Moment hierarchy for the spin-1/2 XYZ model in a field on the pyrochlore lattice, η = 0.5, Δ = 0.2, h = 3.5

Spins 1/2 with Pauli matrices X, Y, Z sit on the infinite pyrochlore lattice (corner-sharing tetrahedra). Its 3D cell has four sites (A1 to A4), and A2(0,0,−1) is A2 shifted by (0,0,−1) cells. Each cell's twelve bonds are equivalent, with J = 1: A1–A2, A1–A2(0,0,−1), A1–A3, A1–A3(1,0,0), A1–A4, A1–A4(0,1,0), A2–A3, A2–A3(1,0,1), A2–A4, A2–A4(0,1,1), A3–A4, A3–A4(−1,1,0).
H = Σ J (XᵢXⱼ + η YᵢYⱼ + Δ ZᵢZⱼ) − h Σ Zᵢ counts each bond once, with η = 0.5, Δ = 0.2 and h = 3.5. Bound the ground-state energy per site, e.

Bounds and proved ranges are rounded outwards (lower ends down, upper ends up). Gaps and percentages come from the printed numbers.

Let x be the mean of ⟨XX⟩ over the bonds, y that of ⟨YY⟩ over the bonds, z that of ⟨ZZ⟩ over the bonds and m that of ⟨Z⟩ over the sites. Then e = 3x + 1.5 y + 0.6 z − 3.5 m. Squares give a first bound. Products are symmetrized, so that anticommuting strings cancel, and a string outside H is bounded by ±1.
Call A1 site 0 and A2, A3, A4, A2(0,0,−1), A3(1,0,0), A4(0,1,0) sites 1 to 6, with T₁ = X₀X₁+X₀X₂+X₀X₃+X₀X₄+X₀X₅+X₀X₆, T₂ = Y₀Y₁+Y₀Y₂+Y₀Y₃+Y₀Y₄+Y₀Y₅+Y₀Y₆, T₃ = Z₀Z₁+Z₀Z₂+Z₀Z₃+Z₀Z₄+Z₀Z₅+Z₀Z₆ and T₄ = Z₀. For V = −1.14 − 0.16 T₁ − 0.09 T₂ − 0.05 T₃ + T₄,
  0 ≤ V² = 1.2996 + 0.3648 T₁ + 0.2052 T₂ + 0.114 T₃ − 2.28 T₄ + 0.0256 T₁² + 0.0288 T₁T₂ + 0.016 T₁T₃ − 0.32 T₁T₄ + 0.0081 T₂² + 0.009 T₂T₃ − 0.18 T₂T₄ + 0.0025 T₃² − 0.1 T₃T₄ + T₄².
On average T₁ = 6x, T₂ = 6y, T₃ = 6z, T₄ = m, T₁² ≤ 24 + 12x, T₁T₂ = −6z, T₁T₃ = −6y, T₁T₄ = 0, T₂² ≤ 24 + 12y, T₂T₃ = −6x, T₂T₄ = 0, T₃² ≤ 24 + 12z, T₃T₄ = 6m and T₄² = 1, so 2.442 x + 1.2324 y + 0.5412 z − 2.88 m ≥ −3.1684.
Multiplying by 1.215 gives e ≥ −3.84961 + R, with the remainder R = 0.03297 x + 0.00264 y − 0.05756 z − 0.0008 m (rounded away from zero). Since x ≥ −1, y ≥ −1, z ≤ 1 and m ≤ 1, R ≥ −0.09397. So e ≥ −3.9436.

Any state bounds e from above. These repeat a unit along the given cell vectors, perhaps with commuting or disjoint gates on top, so that interval arithmetic can evaluate them on the infinite lattice.
optimized unit | repeated by | e ≤
four unentangled spins | (1,0,0) (0,1,0) (0,0,1) | −2.9 + 10⁻⁶
four spins with 12 commuting gates exp(−iθSᶻSᶻ), one a bond, in local axes | (1,0,0) (0,1,0) (0,0,1) | −2.9464
one 16-site cluster | (1,1,1) (1,−1,1) (1,−1,−1) | −2.9360
one 16-site cluster joined by four 4-site gates | (1,1,1) (1,−1,1) (1,−1,−1) | −2.9486

The matrix ⟨P†Q⟩ over any list of operators is positive semidefinite in every state. A ground state averaged over symmetries keeps its energy, so entries can be equated under translations and 48 point operations, and many vanish or coincide by spin symmetries and time reversal. Optimizing over the remaining entries, or moments, is a semidefinite program, whose dual certificate is verified in interval arithmetic. The list is centred on A1, with 1 included, and reach is the sum of an operator's sites' distances from the centre, in bonds. For example, with A1, A2, A3, A4 as sites 0 to 3, the matrix's real part includes
P \ Q | X₀ | X₁ | X₂ | iZ₀Y₂ | iZ₀Y₃
X₀ | 1 | x | x | y | y
X₁ | x | 1 | x | 0 | 0
X₂ | x | x | 1 | −z | 0
iZ₀Y₂ | y | 0 | −z | 1 | y
iZ₀Y₃ | y | 0 | 0 | y | 1

rung | operators added (how many) | moments | e ≥ | relative gap to −2.9486 | uncertified x, y, z, m | seconds
1 | X, Y, Z to reach 1 (21); H's own bond strings to reach 1 (18) | 19 | −2.9572 | 0.29% | −0.07, 0.08, 0.97, 0.98 | <0.1
2 | X, Y, Z to reach 2 (75); H's own bond strings to reach 3 (90) | 301 | −2.9541 | 0.19% | −0.07, 0.07, 0.97, 0.98 | 0.2
3 | other Pauli strings on bonds to reach 2 (72) | 382 | −2.9536 | 0.17% | −0.07, 0.07, 0.97, 0.98 | 0.3
4 | products of spins two steps apart to reach 2 (243) | 942 | −2.9535 | 0.17% | −0.07, 0.07, 0.97, 0.98 | 2
5 | X, Y, Z to reach 4 (453); H's own bond strings to reach 4 (144) | 2827 | −2.9530 | 0.15% | −0.07, 0.07, 0.97, 0.98 | 15

Starting from rung 4's −2.9535, each group of operators is either dropped or extended by one shell, and the extensions' gains were used to choose rung 5:
operators | e ≥ if dropped | next reach (how many) | moments | e ≥ if extended
X, Y, Z | −2.9536 | 3 (219) | 1504 | −2.9531
H's own bond strings | −2.9535 | 4 (144) | 1323 | −2.9535
other Pauli strings on bonds | −2.9538 | 3 (180) | 1297 | −2.9535
products of spins two steps apart | −2.9536 | 3 (567) | 2789 | −2.9535
Dropping other Pauli strings on bonds costs most, 0.0003 or 6.1% of that rung's gap. Of the extensions that were run, that of X, Y, Z gains most, 0.0004 or 8.2% of that rung's gap.

Rung 5 raises the −3.9436 worked out above to −2.9530, with a separate certificate that isn't printed. So −2.9530 ≤ e ≤ −2.9486, which is 0.0486 to 0.0530 below the unentangled state's −2.9. Diagonalizing 16 sites with periods (1,1,1) (1,−1,1) (1,−1,−1) gives an uncertified −2.9547, which the lower bound rules out for the infinite lattice. Minimizing and maximizing a mean under rung 4 and e ≤ −2.9486 bounds it too.
symmetry-averaged mean | rung 5, uncertified | best trial state | proved range
x | −0.068 | −0.061 | −0.088 to −0.048
y | 0.071 | 0.067 | 0.050 to 0.094
z | 0.971 | 0.977 | not run
m | 0.983 | 0.986 | 0.969 to 0.992
XX on A1–A2(1,0,0) (2 steps) | 0.017 | not run | −0.009 to 0.043
XX on A1–A1(1,0,0) (2 steps) | 0.015 | not run | −0.027 to 0.066
XX on A1–A1(1,−1,0) (3 steps) | −0.008 | not run | −0.077 to 0.069
XX on A1–A2(1,−1,0) (3 steps) | −0.002 | not run | not run
XX on A1–A1(1,1,1) (4 steps) | 0.002 | not run | not run

At other values of h, rung 4 and a state with commuting gates, its repeating unit and angles chosen afresh for each row, give these bounds, beside the rung's uncertified means:
h | e ≥ | e ≤ | relative gap | x | y | z | m | XX on A1–A2(1,0,0)
0.5 | −1.3687 | −1.1875 | 15% | −0.29 | −0.23 | −0.20 | 0.07 | 0.08
1.5 | −1.5425 | −1.4170 | 8.9% | −0.26 | −0.19 | −0.08 | 0.29 | 0.08
2.5 | −2.0089 | −1.9808 | 1.4% | −0.17 | −0.08 | 0.25 | 0.61 | 0.06
4.5 | −3.9406 | −3.9372 | 0.086% | −0.05 | 0.06 | 0.98 | 0.99 | 0.01
5.5 | −4.9330 | −4.9311 | 0.039% | −0.04 | 0.04 | 0.99 | 0.99 | 0.01
7.5 | −6.9242 | −6.9233 | 0.013% | −0.03 | 0.03 | 0.99 | 1.00 | 0.004